Gap at charge neutrality of a Dirac cone in an oblique superlattice with plane group p1

In the infinite plane, H = σ·p + U + mσz with p = −i∇ and

U = 0
m = 0.2 − 0.2 C₁ − 0.1 C₂ − 0.1 C₃
C₁ = cos x
C₂ = cos y
C₃ = sin(x − y)

The coordinates are the phases of the reciprocal basis vectors b₁ and b₂, the second anticlockwise of the first, and energies are in units of ħ|b₁| times the cone's velocity. Reciprocal vectors G = (h, j) have integer entries, and |G|² = h² + 0.5hj + 1.5j². Number the bands in order as …, −1, 1, …, continuing from the bare cones. Bound Δ = min E₁(k) − max E₋₁(k). Γ is the point k = 0.

Bounds, including those on ‖W‖ and |k| below, are rounded outwards (lower ones down, upper ones up). Percentages and bounds on Δ come from the printed numbers.

Subdivision bounds the two entries of W = U + mσz: −0.16 ≤ 0.2 − 0.2 C₁ − 0.1 C₂ − 0.1 C₃ ≤ 0.56 and −0.56 ≤ −0.2 + 0.2 C₁ + 0.1 C₂ + 0.1 C₃ ≤ 0.16. So ‖W‖ ≤ 0.56.

H has no lowest level, so a truncated matrix A gives no bound by itself. In the window |E| < 0.78, and for |k| ≤ 0.723, an omitted wave keeps a margin d = |G| − 0.723 − 0.56 − 0.78. If every d is positive, the omitted block of H − E has an inverse between ±1/d, even while W is being switched on. So by the Schur complement, with N states kept, bands −1 and 1 lie between levels N/2 and N/2 + 1 of A − R and the same levels of A + R, where R = Σ W|p⟩⟨p|W/d over the omitted states. A bound counts only if it falls inside the window. Where a coarse search puts the edges:

states | least d | E₋₁ at (0, 0), in A | certified | E₁ at (0, 0), in A | certified
18 | (√4 − 0.723) − 1.34 ≈ −0.06 | −0.1901 | no bound | 0.1901 | no bound
46 | (√9 − 0.723) − 1.34 ≈ 0.94 | −0.19020 | [−0.19021, −0.19020] | 0.19020 | [0.19020, 0.19021]

In A, E₋₁ is too high with 18 states, and E₁ is too low with 18 states. The zone is a polygon with corners (14/23, −10/23), (9/23, 10/23), (9/23, −13/23), (−9/23, 13/23), (−9/23, −10/23) and (−14/23, 10/23).

k | bare cones | E₋₁ | E₁
(0, 0) | 0, 0 | [−0.191, −0.190] | [0.190, 0.191]
(1/2, 0) | −0.50, 0.50 | [−0.443, −0.442] | [0.442, 0.443]
(0, 1/2) | −0.61, 0.61 | [−0.592, −0.591] | [0.591, 0.592]
(1/2, −1/2) | −0.71, 0.71 | [−0.668, −0.667] | [0.667, 0.668]
(14/23, −10/23) | −0.72, 0.72 | [−0.651, −0.649] | [0.674, 0.675]
(9/23, 10/23) | −0.72, 0.72 | [−0.675, −0.674] | [0.650, 0.651]

A is affine in k. On a triangle, the top Ritz value of A + R in the centre's states up to band −1 is convex, and so greatest at a corner. Six triangles give E₋₁ ≤ −0.055:

corners | top Ritz value there
(0, 0), (−9/23, −10/23), (−14/23, 10/23) | −0.095, −0.426, −0.437
(0, 0), (−9/23, 13/23), (−14/23, 10/23) | −0.070, −0.633, −0.647
(14/23, −10/23), (−9/23, −10/23), (0, 0) | −0.502, −0.488, −0.091
(14/23, −10/23), (−9/23, 13/23), (0, 0) | −0.194, −0.230, −0.169
(14/23, −10/23), (9/23, −13/23), (−9/23, −10/23) | −0.558, −0.660, −0.425
(14/23, −10/23), (9/23, 10/23), (−9/23, 13/23) | −0.055, −0.605, −0.316

For E₁, add to A − R a large multiple of the projector on the centre's states up to band −1. By its rank, the least eigenvalue is still at most the level that bounds E₁. That is concave, and so least at a corner. Six triangles give E₁ ≥ 0.050:

corners | least eigenvalue there
(0, 0), (−9/23, −10/23), (−14/23, 10/23) | 0.094, 0.433, 0.423
(0, 0), (−9/23, 13/23), (−14/23, 10/23) | 0.069, 0.658, 0.623
(14/23, −10/23), (−9/23, −10/23), (0, 0) | 0.506, 0.505, 0.091
(14/23, −10/23), (−9/23, 13/23), (0, 0) | 0.190, 0.223, 0.169
(14/23, −10/23), (9/23, −13/23), (−9/23, −10/23) | 0.569, 0.634, 0.436
(14/23, −10/23), (9/23, 10/23), (−9/23, 13/23) | 0.050, 0.585, 0.313

Conversely, E₋₁ ≥ −0.19021 at Γ and E₁ ≤ 0.19021 there too, so Δ ≤ 0.38042. The slack is the distance to that, as a share of its size. Now bisect the worst cell repeatedly, each half keeping its parent's bound if that is better.

triangles | max E₋₁ ≤ | min E₁ ≥ | Δ ≥ | slack | time
6 + 6 | −0.055 | 0.050 | 0.105 | 72% | 54 ms
24 + 24 | −0.140 | 0.139 | 0.279 | 27% | 0.3 s
100 + 100 | −0.1896 | 0.1895 | 0.3791 | 0.35% | 1.3 s

So 0.3791 ≤ Δ ≤ 0.38042. The cells that could still hold the edges are too spread out to locate them.